Cutting a 12-site piece of the triangular lattice into fragments: lower bounds in the Hubbard model

The sites, with one orbital each, lie on a triangular grid:

 1   2   3
   4   5   6
 7   8   9  10  11
              12

The 21 nearest-neighbour bonds are 1–2–3, 4–5–6, 7–8–9–10–11–12, 1–4, 2–4, 2–5, 3–5, 3–6, 4–7, 4–8, 5–8, 5–9, 6–9, 6–10 and 10–12. The Hamiltonian is H = −t Σ hᵢⱼ + U Σ nᵢ↑nᵢ↓, where hᵢⱼ = Σσ (c†ᵢσ cⱼσ + h.c.) hops along a bond. Here t = 1 and U = 4, so energies are in units of t.

We bound E₀, the lowest energy of this finite lattice model with 11 electrons, using interacting pieces of at most four sites.

Bounds are rounded outwards (lower ones down, upper ones up, after a tiny safety margin that can shift even round values), unless marked “about”. Gaps and percentages come from the printed numbers.

From above, the best determinant found gives −9.411 and a Lanczos vector of spin 1/2 over 731,808 determinants gives E₀ ≤ −11.201, with a hopping energy of −16.3. For a lower bound, put xᵢ = nᵢ − 1 and qᵢ = xᵢ²/2. Since Σxᵢ = −1, the on-site terms equal 4Σqᵢ − 2, and any multiple μ(Σxᵢ + 1) can be subtracted. If H is cut into pieces, E₀ is at least the sum of their lowest eigenvalues, each taken over all electron numbers N and spins S (Anderson's bound).

Start with the bonds. Each term is shared equally among those of the 21 pieces that contain it. Here μ = −3, which leaves a constant of 1. Like pieces share a row.

piece | how many | N, S | energy ≥
−h₁₂ + 2q₁ + q₂ + (3/2)x₁ + (3/4)x₂ | 4 | 2, 0 | −1.450
−h₁₄ + 2q₁ + 0.8q₄ + 1.5x₁ + 0.6x₄ | 2 | 2, 0 | −1.517
−h₂₃ + q₂ + (4/3)q₃ + (3/4)x₂ + x₃ | 2 | 2, 0 | −1.509
−h₂₄ + q₂ + 0.8q₄ + 0.75x₂ + 0.6x₄ | 2 | 2, 0 | −1.604
−h₂₅ + q₂ + (2/3)q₅ + (3/4)x₂ + (1/2)x₅ | 4 | 2, 0 | −1.637
−h₃₅ + (4/3)q₃ + (2/3)q₅ + x₃ + (1/2)x₅ | 1 | 2, 0 | −1.599
−h₄₅ + 0.8q₄ + (2/3)q₅ + 0.6x₄ + 0.5x₅ | 1 | 2, 0 | −1.669
−h₆₉ + q₆ + q₉ + (3/4)(x₆ + x₉) | 4 | 2, 0 | −1.562
−h₁₁,₁₂ + 2(q₁₁ + q₁₂) + (3/2)(x₁₁ + x₁₂) | 1 | 1, 1/2 | −1.501

So E₀ ≥ 1 − 4×1.450 − 2×1.517 − 2×1.509 − 2×1.604 − 4×1.637 − 1.599 − 1.669 − 4×1.562 − 1.501 = −31.625. The pieces' ground states disagree: ⟨q₁₁⟩ is 0.179 in {10, 11} but 0.250 in {11, 12} (the symmetry-averaged trial state has 0.113). Moving a little of a term to the piece where it contributes the higher energy raises the sum.

The next table tunes the shares, then adds a free-electron piece that spans the whole graph (its minimum is −Σ|one-electron levels|), and then lets overlapping pieces trade terms Sᵢ·Sⱼ, xᵢxⱼ and longer hops that cancel in the sum. Each entry has its own tuned μ.

pieces | how many | sites in each | equal | tuned | free piece | trades | gap/hopping energy | seconds
bonds | 21 | 2 | −31.60 | −31.22 | −17.04 | −17.04 | 36% | 1.3
connected triples | 42 | 3 | −22.40 | −16.65 | −14.48 | −14.39 | 20% | 9.1
triangles | 10 | 3 | −17.66 | −16.77 | −14.48 | −14.48 | 20% | 1
fused triangles (joined in pairs where they share a bond) | 10 | 3–4 | −15.28 | −13.82 | −13.55 | −13.43 | 14% | 1.7

For the fused triangles, the three steps remove 36%, 7% and 3% of the equal shares' gap. Without the free piece, the tuned bonds do worse than simply dropping U, which gives about −18.73.

Here is a whole certificate on the fused triangles, with the shares from the column “tuned” rounded. Here μ = 0.25, which leaves a constant of −2.25. A piece's slack is its mean in the trial state less its bound.

piece | copies | N, S | energy ≥ | slack
−(h₁₂ + h₁₄) − 0.86h₂₄ − 0.4(h₂₅ + h₄₅) + 4q₁ + 2.78q₂ + 2.13q₄ + 0.52q₅ − 0.25x₁ − 0.23x₂ − 0.29x₄ + 0.07x₅ | 1 | 3, 1/2 | −1.774 | 0.289
−0.13(h₂₃ + h₂₄) − 0.1h₂₅ − 0.08h₃₅ − 0.06h₄₅ + 0.6q₂ + 0.06q₃ + 0.07q₄ + 0.26q₅ + 0.06x₂ − 0.02x₃ + 0.03x₄ − 0.03x₅ | 1 | 3, 1/2 | −0.297 | 0.091
−0.87h₂₃ − 0.49h₂₅ − 0.83h₃₅ − 0.9h₃₆ − 0.48h₅₆ + 0.59q₂ + 3.82q₃ + 1.87q₅ + 1.02q₆ − 0.09x₂ − 0.24(x₃ + x₅) − 0.01x₆ | 1 | 4, 0 | −1.944 | 0.477
−0.01(h₂₄ + h₂₅ + h₄₈ + h₅₈) + 0.03(q₂ + q₄) + 0.02q₅ + 0.01(x₂ + x₄) | 1 | 4, 0 | −0.030 | 0.011
−0.09h₃₅ − 0.1h₃₆ − 0.04h₅₆ − 0.06h₅₉ − 0.07h₆₉ + 0.12q₃ + 0.19q₅ + 0.31q₆ − 0.03q₉ + 0.01x₃ + 0.03x₅ + 0.02x₆ | 1 | 4, 0 | −0.241 | 0.061
−0.37(h₄₅ + h₅₈) − (h₄₇ + h₇₈) − 0.58h₄₈ + 1.64q₄ − 0.12q₅ + 4q₇ + 1.6q₈ − 0.1x₄ + 0.05x₅ − 0.25x₇ − 0.26x₈ | 1 | 4, 0 | −1.894 | 0.452
−0.17h₄₅ − 0.41h₄₈ − 0.44h₅₈ − 0.39h₅₉ − 0.71h₈₉ + 0.13q₄ + 0.94q₅ + 2.08q₈ + 0.85q₉ + 0.1x₄ − 0.14x₅ + 0.04x₈ + 0.01x₉ | 1 | 3, 1/2 | −1.310 | 0.480
−0.09h₅₆ − 0.18h₅₈ − 0.17h₅₉ − 0.15h₆₉ − 0.29h₈₉ + 0.43q₅ + 0.02q₆ + 0.32q₈ + 0.87q₉ − 0.04x₅ − 0.03x₈ + 0.01x₉ | 1 | 4, 0 | −0.534 | 0.191
−0.39h₅₆ − 0.38h₅₉ − 0.78h₆₉ − (h₆,₁₀ + h₉,₁₀) − 0.11q₅ + 2.65q₆ + 2.31q₉ + 2.63q₁₀ + 0.05(x₅ + x₁₀) − 0.26x₆ − 0.27x₉ | 1 | 4, 0 | −1.972 | 0.358
−(h₁₀,₁₁ + h₁₀,₁₂ + h₁₁,₁₂) + 1.37q₁₀ + 4(q₁₁ + q₁₂) − 0.3x₁₀ − 0.25(x₁₁ + x₁₂) | 1 | 3, 1/2 | −1.610 | 0.246

So E₀ ≥ −2.25 − 1.774 − 0.297 − 1.944 − 0.030 − 0.241 − 1.894 − 1.310 − 0.534 − 1.972 − 1.610 = −13.856. The slacks add up to 2.656, which is this certificate's gap up to rounding, and 18% of that lies in the piece on {4, 5, 8, 9}. The best entry in the table of all the cuts gives −13.43 ≤ E₀ ≤ −11.201.